Ground-state phase diagram of the lattice gas on the ABC-stacked kagome lattice

The infinite ABC-stacked kagome lattice has sites (3,0,0), (1,1,0), (0,1,1), repeated with periods (2,0,1), (0,2,−1) and (−2,2,1), with metric R² = x² + xy + y² + 4z². Each site has an occupation n = 0 or 1, and H = Σ V nᵢnⱼ + Σ W nᵢnⱼnₖ − Σ μ nᵢ, counting each pair once, with couplings labelled by symmetry class. W acts on every image of the equilateral triangle (2,−1,0), (3,0,0), (1,1,0) (2/3 per site).

class | R² | example | pairs per site
1 | 3 | (3,0,0) to (1,1,0) | 2
2 | 5 | (1,1,0) to (0,1,1) | 2

Bound the ground-state energy per site, E₀, for all real V₁, V₂, W and μ.

With spatial averages θ = ⟨n⟩, P = ⟨nᵢnⱼ⟩ and T = ⟨nᵢnⱼnₖ⟩, the energy per site is E = −μθ + 2V₁P₁ + 2V₂P₂ + (2/3)WT. An inequality that holds in every state of a small cluster can be averaged over all the cluster's symmetry images. That makes it a linear constraint on these moments in any configuration, periodic or not. Below, a, b, c, … are the values on a cluster's sites, in order, and brackets give the classes of their pairs.

On the pair a (1,1,0), b (0,1,1) [in class 2], L₁ = ⟨(1−a)(1−b)⟩ = 1 − 2θ + P₂ ≥ 0.
On the equilateral triangle a (2,−1,0), b (3,0,0), c (1,1,0) [all pairs in class 1; abc in T], ⟨ab(1−c) + ac(1−b) + bc(1−a)⟩ = 3P₁ − 3T, so L₂ = P₁ − T ≥ 0.
On the sites of L₂, ⟨a(1−b)(1−c) + b(1−a)(1−c) + c(1−a)(1−b)⟩ = 3θ − 6P₁ + 3T, so L₃ = θ − 2P₁ + T ≥ 0.
On (1,1,0), (0,1,1), (1,2,1) [bc in class 1; ab, ac in 2], the integer N = b+c−a has ⟨N⟩ = θ and ⟨N²⟩ = 3θ + 2P₁ − 4P₂, so N(N−1) ≥ 0 gives L₄ = θ + P₁ − 2P₂ ≥ 0.
On the sites of L₂, L₅ = ⟨(1−a)(1−b)(1−c)⟩ = 1 − 3θ + 3P₁ − T ≥ 0.
On the octahedron a (1,1,0), b (−1,2,0), c (0,3,0), d (0,1,1), e (1,2,1), f (−1,3,1), add these lines, whose means follow the arrows:
  −(a + b + c + d + e + f) → −6θ
  ad + ae + bd + bf + ce + cf → 6P₂
  abc + def → 2T
Over 2⁶ states the least sum is −2, so L₆ = 1 − 3θ + 3P₂ + T ≥ 0.
On the sites of L₆, add:
  −2(a + b + c + d + e + f) → −12θ
  ab + ac + bc + de + df + ef → 6P₁
  ad + ae + bd + bf + ce + cf → 6P₂
  −(abc + def) → −2T
Over 2⁶ states the least sum is −4, so L₇ = 2 − 6θ + 3P₁ + 3P₂ − T ≥ 0.

These, with the obvious P₂ ≥ 0 and T ≥ 0, enclose a polytope with 9 vertices. As E is linear, its least value at a vertex bounds E₀ from below.

vertex | k with Lₖ = 0 | θ | P₁ | P₂ | T | E
I | 1, 2, 3, 4, 5 | 1 | 1 | 1 | 1 | (6V₁ + 6V₂ + 2W − 3μ)/3
II | 1, 3, 5, 6, 7 | 2/3 | 1/3 | 1/3 | 0 | (2V₁ + 2V₂ − 2μ)/3
III | 2, 5, 6, 7 | 1/3 | 0 | 0 | 0 | −μ/3
IV | 2, 3, 4 | 0 | 0 | 0 | 0 | 0
V | 1, 2, 5, 7 | 2/3 | 1/2 | 1/3 | 1/2 | (3V₁ + 2V₂ + W − 2μ)/3
VI | 3, 4, 5 | 2/3 | 1/3 | 1/2 | 0 | (2V₁ + 3V₂ − 2μ)/3
VII | 1, 2, 3, 6, 7 | 1/2 | 1/2 | 0 | 1/2 | (6V₁ + 2W − 3μ)/6
VIII | 3, 6 | 1/3 | 1/6 | 0 | 0 | (V₁ − μ)/3
IX | 2, 4, 5 | 1/3 | 0 | 1/6 | 0 | (V₂ − μ)/3

Periodic structures realize these:
I: the full lattice.
II: vacancies only where y ≡ 0 mod 2 (3-site cell, space group C2/m).
III: particles only where y ≡ 0 mod 2 (3-site cell, space group C2/m).
IV: the empty lattice.
V: vacancies only at (1,1,0), (1,0,2), with periods (2,2,0), (−2,4,0), (0,2,2) (6-site cell, space group C2/m).
VI: vacancies only at (1,1,0), (0,1,1), with periods (2,2,0), (−2,4,0), (0,2,2) (6-site cell, space group C2/c).
VII: particles only where z ≡ 0 mod 2 (6-site cell, space group R-3m).
VIII: particles only at (0,1,1), (1,2,1), with periods (2,2,0), (−2,4,0), (0,2,2) (6-site cell, space group C2/m).
IX: particles only at (1,1,0), (1,2,1), with periods (2,2,0), (−2,4,0), (0,2,2) (6-site cell, space group C2/c).

As all 9 are realized, the bound is always exact. A realized vertex is a ground state wherever no adjacent vertex (in brackets) is lower, for example:
VII: 6V₁ + 12V₂ + 2W ≥ 3μ (I), 4V₂ ≥ 2V₁ + 2W + μ (II), μ ≥ 6V₁ + 2W (III), 3μ ≥ 6V₁ + 2W (IV), 4V₂ ≥ μ (V), μ ≥ 4V₁ + 2W (VIII).
VIII: V₁ + 2V₂ ≥ μ (II), V₁ ≤ 0 (III), μ ≥ V₁ (IV), 4V₁ + 2W ≥ μ (VII).
IX: 6V₁ + 5V₂ + 2W ≥ 2μ (I), V₂ ≤ 0 (III), μ ≥ V₂ (IV), 2V₁ + 2V₂ ≥ μ (VI).

The last table starts from the box in which each moment has its own range, and admits the Lₖ by cluster size. It counts the region's vertices and those that a structure realizes. The searches whose results were kept took 0.1 s, with candidate clusters and inequalities already listed.

inequalities | vertices | realized | relative volume
none | 16 | 2 | 216
up to 2 sites | 16 | 2 | 162
up to 3 sites | 10 | 7 | 1.13
up to 6 sites | 9 | 9 | 1.00